A sum of squares for an Ising model with transverse fields on some sites on a graph of five sites and six bonds

Each site has a spin ½ with Pauli matrices X, Y, Z, and a string is a product of these. Enclose the lowest eigenvalue E₀ of
  (a) H = 3Z₁Z₂ + 3Z₁Z₃ + Z₂Z₃ + Z₂Z₄ + Z₃Z₄ + Z₄Z₅ − 2X₁ − 2X₂
  (b) H = −3Z₁Z₂ − 3Z₁Z₃ − 3Z₂Z₃ − 2Z₂Z₄ − 2Z₃Z₄ − Z₄Z₅ − X₂ − X₃
  (c) H = −2Z₁Z₂ − 2Z₁Z₃ − 2Z₂Z₃ − 2Z₂Z₄ − 2Z₃Z₄ − 2Z₄Z₅ − X₂ − 4X₄

Bounds are rounded outwards (lower ones down, upper ones up). Unless stated otherwise, percentages come from the rounded numbers as printed.

(a) Giving each term its own lowest eigenvalue, E₀ ≥ −14. The aim is to write the energy as a constant plus squares A†A, whose means cannot be negative. In A†A, two strings with real coefficients leave a cross term only if they commute, and a relative factor i reverses that. Take
  A₁ = 10 + 2Z₁Z₂ + 7Z₁Z₃ + Z₂Z₃ − 5X₁ + iY₁Z₂
    A₁†A₁ = 180 + 64Z₁Z₂ + 144Z₁Z₃ + 48Z₂Z₃ − 96X₁ + 4X₁Z₂Z₃
  A₂ = 2 + 6Z₂Z₄ − 4iY₂Z₄ + 3Z₁Z₄
    A₂†A₂ = 65 + 24Z₂Z₄ + 12Z₁Z₄ − 48X₂ + 36Z₁Z₂
Let W = A₁†A₁ + 2A₂†A₂, and compare it with the energy term by term:
operator | coefficient in W | in 48H
Z₁Z₂ | 64 + 2·36 = 136 | 144
Z₁Z₃ | 144 | 144
Z₂Z₃ | 48 | 48
Z₂Z₄ | 2·24 = 48 | 48
Z₃Z₄ | 0 | 48
Z₄Z₅ | 0 | 48
X₁ | −96 | −96
X₂ | 2·(−48) = −96 | −96
X₁Z₂Z₃ | 4 | 0
Z₁Z₄ | 2·12 = 24 | 0
1 | 180 + 2·65 = 310 | 0
So 48H = W − 310 + 8Z₁Z₂ + 48Z₃Z₄ + 48Z₄Z₅ − 4X₁Z₂Z₃ − 24Z₁Z₄. As ⟨W⟩ ≥ 0 and no string's mean exceeds 1 in size, E₀ ≥ (−310 − 8 − 48 − 48 − 4 − 24)/48 = −221/24 ≥ −9.2084.

For an upper bound, take these blocks side by side (unnormalized, with Z = 1 on ↑):
  2|↑↑↓⟩ + 6|↑↓↓⟩ + |↓↑↓⟩ + |↓↓↓⟩ on sites 1, 2 and 3, with ⟨X₁⟩ = 8/21, ⟨X₂⟩ = 13/21, ⟨Z₂⟩ = ⟨Z₁Z₂⟩ = −16/21, ⟨Z₃⟩ = −1, ⟨Z₁Z₃⟩ = −19/21, ⟨Z₂Z₃⟩ = 16/21
  |↑↓⟩ on sites 4 and 5, with ⟨Z₄⟩ = 1, ⟨Z₄Z₅⟩ = −1
A term's mean is the product of its parts' means in the blocks. This gives ⟨H⟩ = 3·(−16/21) + 3·(−19/21) + 16/21 − 16/21 − 1 − 1 − 2·(8/21) − 2·(13/21) = −9.

Hence −9.2084 ≤ E₀ ≤ −9, a gap of 2.3% of the trial energy's depth below the spectrum's mean (at 0). Numerically (uncertified) E₀ ≈ −9.0047, so the lower bound has 98% of the slack. Of the unrounded lower bound's slack in the ground state, in shares rounded to add up, the squares in turn hold 15%, 12%, and the leftover terms 73%.

(b) Term by term, E₀ ≥ −16. H is unchanged by the site permutation (2 3). Average the ground state over the group that this generates, and write ≃ between operators that then have equal means. Then H ≃ −6Z₁Z₂ − 3Z₂Z₃ − 4Z₂Z₄ − Z₄Z₅ − 2X₂. Take
  A₁ = 3 − 6Z₁Z₂ + Z₁Z₃ + iZ₁Y₂ + 2Z₁Z₄
    A₁†A₁ = 51 − 36Z₁Z₂ + 6Z₁Z₃ + 12Z₁Z₄ − 12Z₂Z₃ − 12X₂ − 24Z₂Z₄ + 4Z₃Z₄ ≃ 51 − 30Z₁Z₂ + 12Z₁Z₄ − 12Z₂Z₃ − 12X₂ − 20Z₂Z₄
Let W = A₁†A₁:
operator | in W | in 6H
Z₁Z₂ | −30 | −36
Z₂Z₃ | −12 | −18
Z₂Z₄ | −20 | −24
Z₄Z₅ | 0 | −6
X₂ | −12 | −12
Z₁Z₄ | 12 | 0
1 | 51 | 0
So 6H ≃ W − 51 − 6Z₁Z₂ − 6Z₂Z₃ − 4Z₂Z₄ − 6Z₄Z₅ − 12Z₁Z₄. Thus E₀ ≥ (−51 − 6 − 6 − 4 − 6 − 12)/6 = −85/6 ≥ −14.1667.

For an upper bound, take the uniform mixture with Z₁Z₂ = Z₁Z₃ = Z₃Z₄ = Z₄Z₅ = 1. Only products of the fixed strings have nonzero means, so ⟨Z₂Z₃⟩ = ⟨Z₂Z₄⟩ = 1, ⟨X₂⟩ = ⟨X₃⟩ = 0. This gives ⟨H⟩ = −3 − 3 − 3 − 2 − 2 − 1 = −14.

Hence −14.1667 ≤ E₀ ≤ −14, a gap of 1.2% of the trial energy's depth below the spectrum's mean (at 0). Numerically E₀ ≈ −14.1248, so the upper bound has 75% of the slack.

(c) Term by term, E₀ ≥ −17. Take
  A₁ = 2 − 4X₄ − iZ₂Y₄ − iZ₃Y₄ − iY₄Z₅
    A₁†A₁ = 23 − 16X₄ − 8Z₂Z₄ − 8Z₃Z₄ − 8Z₄Z₅ + 2Z₂Z₃ + 2Z₂Z₅ + 2Z₃Z₅
  A₂ = 2Z₁ − 4Z₂ + 2Z₃ + iY₂
    A₂†A₂ = 25 − 16Z₁Z₂ + 8Z₁Z₃ − 16Z₂Z₃ − 8X₂
Let W = 2A₁†A₁ + A₂†A₂:
operator | in W | in 8H
Z₁Z₂ | −16 | −16
Z₁Z₃ | 8 | −16
Z₂Z₃ | 2·2 − 16 = −12 | −16
Z₂Z₄ | 2·(−8) = −16 | −16
Z₃Z₄ | 2·(−8) = −16 | −16
Z₄Z₅ | 2·(−8) = −16 | −16
X₂ | −8 | −8
X₄ | 2·(−16) = −32 | −32
Z₂Z₅ | 2·2 = 4 | 0
Z₃Z₅ | 2·2 = 4 | 0
1 | 2·23 + 25 = 71 | 0
So 8H = W − 71 − 24Z₁Z₃ − 4Z₂Z₃ − 4Z₂Z₅ − 4Z₃Z₅. Thus E₀ ≥ (−71 − 24 − 4 − 4 − 4)/8 = −107/8 = −13.375.

For an upper bound, take these blocks side by side:
  |↓↑⟩ + 7|↓↓⟩ on sites 1 and 2, with ⟨Z₁⟩ = −1, ⟨X₂⟩ = 7/25, ⟨Z₂⟩ = −24/25, ⟨Z₁Z₂⟩ = 24/25
  |↓↑↓⟩ + 3|↓↓↓⟩ on sites 3, 4 and 5, with ⟨Z₃⟩ = −1, ⟨X₄⟩ = 3/5, ⟨Z₄⟩ = −4/5, ⟨Z₃Z₄⟩ = ⟨Z₄Z₅⟩ = 4/5
This gives ⟨H⟩ = −2·(24/25) − 2·(−1)·(−1) − 2·(−24/25)·(−1) − 2·(−24/25)·(−4/5) − 2·(4/5) − 2·(4/5) − 7/25 − 4·(3/5) = −13.256.

Hence −13.375 ≤ E₀ ≤ −13.256, a gap of 0.90% of the trial energy's depth below the spectrum's mean (at 0). Numerically E₀ ≈ −13.3007, so the lower bound has 62% of the slack. The squares hold 62%, 16%, and the leftover terms 22%.